Spectral gap of a quantum graph with 13 vertices and 13 wires

The wires are BE, DK, EG, FG, GM of length 1; AD, DF of length 2; AB, AC, BJ, EL, FH, FI of length 4. The Hamiltonian is −d²/dx², with ψ continuous and outgoing slopes that add up to zero at each vertex, so λ₁ = 0. Bound the gap λ₂. Which wire's length matters most?

Bounds are rounded outwards (lower ones down, upper ones up). Percentages and ratios come from the printed bounds.

Cutting AC, BJ, DK, EL, FH, FI or GM disconnects the graph, so rearrangement compares it only with an interval of the same length 33 (Nicaise): λ₂ ≥ π²/1089 ≥ 0.00906.

From above, take ψ linear on each wire, with A = 6, B = 0, C = 12, D = 2, E = −2, F = −3, G = −3, H = −6, I = −6, J = 0, K = 2, L = −3, M = −3.

wire | ℓ | ∫ψ′² | ∫ψ | ∫ψ²
AB | 4 | 9 | 12 | 48
AC | 4 | 9 | 36 | 336
AD | 2 | 8 | 8 | 104/3
BE | 1 | 4 | −1 | 4/3
BJ | 4 | 0 | 0 | 0
DF | 2 | 25/2 | −1 | 14/3
DK | 1 | 0 | 2 | 4
EG | 1 | 1 | −5/2 | 19/3
EL | 4 | 1/4 | −10 | 76/3
FG | 1 | 0 | −3 | 9
FH | 4 | 9/4 | −18 | 84
FI | 4 | 9/4 | −18 | 84
GM | 1 | 0 | −3 | 9
all | 33 | 193/4 | 3/2 | 1939/3

With its mean removed, λ₂ ≤ (193/4)/(1939/3 − (3/2)²/33) = 6369/85307 ≤ 0.07466.

On all such functions, ∫ψ′² − 0.072∫ψ² has the diagonal (0.76, 1.284, 0.154, 1.88, 2.106, 1.736, 2.928, 0.154, 0.154, 0.154, 0.976, 0.154, 0.976) and the off-diagonals −1.012 for ℓ = 1, −0.524 for ℓ = 2 and −0.298 for ℓ = 4. Of its pivots 0.760, 1.17, 0.025, −0.525, 3.04, 1.88, 2.36, 0.102, 0.076, 0.102, 0.547, 0.053, 0.142, one is negative, so these functions' gap exceeds 0.072. The rest of a general ψ vanishes at the vertices, adds its energy without a cross term, and costs at least π²/16. By Cauchy–Schwarz, 1/λ₂ ≤ 1/0.072 + 16/π², so λ₂ ≥ 0.06447. Dividing the wires into equal elements, the same two arguments give:

length | nodes | lower | upper | width/upper | time
1 | 33 | 0.06782 | 0.06830 | 0.70% | 2 ms
1/2 | 66 | 0.06788 | 0.06801 | 0.19% | 4 ms
1/4 | 132 | 0.067905 | 0.067935 | 0.044% | 9 ms
1/8 | 264 | 0.0679092 | 0.0679166 | 0.011% | 50 ms

On a wire of length ℓ, a solution of energy k² is fixed by its end values, which allows an exact count. The number of levels below k² is Σ⌊kℓ/π⌋ plus the number of negative Gaussian pivots of the vertex matrix with diagonal Σ cot kℓ and off-diagonals −1/sin kℓ.

Here every kℓ is below π, so only the pivots count.

k | pivots, A to M | count
0.26059 | 2.91, 4.46, 0.075, −4.63, 8.86, 6.91, 8.37, 0.362, 0.227, 0.341, 1.97, 0.167, 0.0014 | 1
0.2606 | 2.91, 4.46, 0.075, −4.64, 8.85, 6.91, 8.37, 0.362, 0.227, 0.341, 1.97, 0.167, −0.00075 | 2

The count alone gives 0.0679071 ≤ λ₂ ≤ 0.0679124, and its lower bound is 7.5 times the first one. The elements' best lower bound is sharper, so in all 0.0679092 ≤ λ₂ ≤ 0.0679124.

Shortening a wire cannot lower λ₂. Here each in turn loses a length of 1/2.

wire | trial ψ at its vertices | new λ₂ ≥ | new λ₂ ≤ | change of midpoint
AB | 6, 0 | 0.069375 | 0.069376 | +2.2%
AC | 6, 12 | 0.070960 | 0.070961 | +4.5%
DF | 2, −3 | 0.072105 | 0.072106 | +6.2%
AD | 6, 2 | 0.071837 | 0.071838 | +5.8%
FH | −3, −6 | 0.069146 | 0.069147 | +1.8%
FI | −3, −6 | 0.069146 | 0.069147 | +1.8%
BE | 0, −2 | 0.069763 | 0.069765 | +2.7%
EG | −2, −3 | 0.068502 | 0.068503 | +0.87%
EL | −2, −3 | 0.068110 | 0.068112 | +0.29%
BJ | 0, 0 | 0.067925 | 0.067926 | +0.02%
DK | 2, 2 | 0.068003 | 0.068005 | +0.14%
FG | −3, −3 | 0.068413 | 0.068414 | +0.74%
GM | −3, −3 | 0.068212 | 0.068213 | +0.44%

Among these, the largest rise is 6.2%, for DF.